The mixture A₅B₃C₂ in a one-dimensional trap, with Gaussian forces

Five bosons A of mass 4, three bosons B of mass 2 and two bosons C of mass 1 move in ℝ, each with p²/2m + ½mx² (ħ = ω = 1). A pair at distance r has V = 0 for AA, V = 0.5 exp(−r²) for AB, V = 2 exp(−r²) for AC, V = 0.5 exp(−r²) for BB, V = 2 exp(−r²) for BC and V = exp(−r²) for CC. E is the ground-state energy.

Bounds, including those on the pairs' levels, are rounded outwards (lower ones down, upper ones up). The gap and percentages come from the printed numbers.

The total mass is 20 + 6 + 2 = 28. Post's identity makes H − 1/2 a sum of pair terms ½wp² + ½kr² + V, with k = mm′/28 and w = (m + m′)²/(28mm′). Bazley's projection certifies their levels.
pair | number | k | w | √(wk) | first order | level ≥
AA | 10 | 4/7 | 1/7 | 0.2857 | 0.1429 + 0 | 0.1428
AB | 15 | 2/7 | 9/56 | 0.21429 | 0.1071 + 0.3780 | 0.4344
AC | 10 | 1/7 | 25/112 | 0.1786 | 0.0893 + 1.3333 | 0.5253
BB | 3 | 1/7 | 1/7 | 0.14286 | 0.0714 + 0.3536 | 0.3270
BC | 6 | 1/14 | 9/56 | 0.1071 | 0.0536 + 1.2649 | 0.3214
CC | 1 | 1/28 | 1/7 | 0.07143 | 0.0357 + 0.5774 | 0.1828
So E ≥ 0.5 + 10 × 0.1428 + 15 × 0.4344 + 10 × 0.5253 + 3 × 0.3270 + 6 × 0.3214 + 0.1828 = 16.7892.

The internal kinetic energy of A₅, B₃ and C₂ can be reshared, since any normalized mix of pᵢ − P/N, pⱼ − P′/N′ and two species' relative momentum is conjugate to r, with P and P′ their total momenta. A share s from N bosons of total mass M gives like pairs w = 4s/M, and n unlike pairs √w = Σ√(s(N − 1)²/Mn) + √((M + M′)²/28MM′n). A gives 0.62 (was 5/7) to AA, 0.08 (was 3/14) to AB and 0.3 (was 1/14) to AC; B gives 0.33 (was 5/7) to AB, 0.23 (was 3/14) to BB and 0.44 (was 1/14) to BC; C gives 0.68 (was 5/7) to AC, 0.24 (was 3/14) to BC and 0.08 (was 1/14) to CC (1.0 s to optimize).
pair | w, rounded down | √(wk) | first order | level ≥
AA | 0.62 × 1/5 ≥ 0.12400 | 0.26619 | 0.1331 + 0 | 0.1330
AB | [√(0.08 × 4/75) + √(0.33 × 2/45) + √(169/12600)]² ≥ 0.091348 | 0.1616 | 0.0808 + 0.3996 | 0.4178
AC | [√(0.3 × 2/25) + √(0.68 × 1/20) + √(121/2800)]² ≥ 0.29941 | 0.2068 | 0.1034 + 1.2784 | 0.5570
BB | 0.23 × 2/3 ≥ 0.15333 | 0.1480 | 0.0740 + 0.3504 | 0.3297
BC | [√(0.44 × 1/9) + √(0.24 × 1/12) + √(2/63)]² ≥ 0.29236 | 0.1445 | 0.0723 + 1.1503 | 0.3676
CC | 0.08 × 2 ≥ 0.16000 | 0.07559 | 0.0378 + 0.5664 | 0.1878
Now E ≥ 0.5 + 10 × 0.1330 + 15 × 0.4178 + 10 × 0.5570 + 3 × 0.3297 + 6 × 0.3676 + 0.1878 = 17.0495.

From above take exp(−½Σar²), with a = 0.6 for AA, 0.14 for AB, 0.041 for AC, 0.04 for BB, −0.033 for BC and 0.019 for CC. A pair has ⟨r²⟩ = (1/2)R and ⟨exp(−r²)⟩ = (1 + R)^(−1/2), where R is its resistance in a network of conductances a. Modes within A have stiffness 5 × 0.6 + 3 × 0.14 + 2 × 0.041 = 3.502, within B have stiffness 5 × 0.14 + 3 × 0.04 − 2 × 0.033 = 0.754 and within C have stiffness 5 × 0.041 − 3 × 0.033 + 2 × 0.019 = 0.144. Energies are rounded up.
pair | R | (1/4)a(1/m + 1/m′) | (1/4)kR | ⟨V⟩ | all such pairs
AA | 2/3.502 ≈ 0.5711 | 0.0750 | 0.0816 | 0 | 1.5660
AB | (4/5)/3.502 + (2/3)/0.754 + 1/1.717 ≈ 1.695 | 0.0263 | 0.1211 | 0.3046 | 6.7800
AC | (4/5)/3.502 + (1/2)/0.144 + 1/0.19139 ≈ 8.926 | 0.0129 | 0.3188 | 0.6349 | 9.6660
BB | 2/0.754 ≈ 2.653 | 0.0100 | 0.0948 | 0.2617 | 1.0995
BC | (2/3)/0.754 + (1/2)/0.144 + 1/0.14503 ≈ 11.252 | −0.0123 | 0.2010 | 0.5714 | 4.5606
CC | 2/0.144 ≈ 13.89 | 0.0095 | 0.1241 | 0.2592 | 0.3928
With the centre of mass, E ≤ 24.5649.

So 17.0495 ≤ E ≤ 24.5649. The gap 7.5154 is 49% of the trial state's Σ|⟨V⟩| = 15.4, and resharing closed 3% of Post's. Gaussians of the unrounded widths overshoot the reshared levels by totals of 0.0288 for AA, 0.3206 for AB, 4.0509 for AC, 0.1237 for BB, 2.4678 for BC and 0.1984 for CC, leaving 0.3252 for the trial state's extra kinetic energy and rounding.

Changing only AB gives:
V for AB | A's share to AB | Post | reshared | upper
−0.5 exp(−r²) | 0.369 | 5.855 | 6.014 | 13.852
0.25 exp(−r²) | 0.065 | 14.561 | 14.821 | 22.177
exp(−r²) | 0.278 | 19.426 | 19.556 | 28.742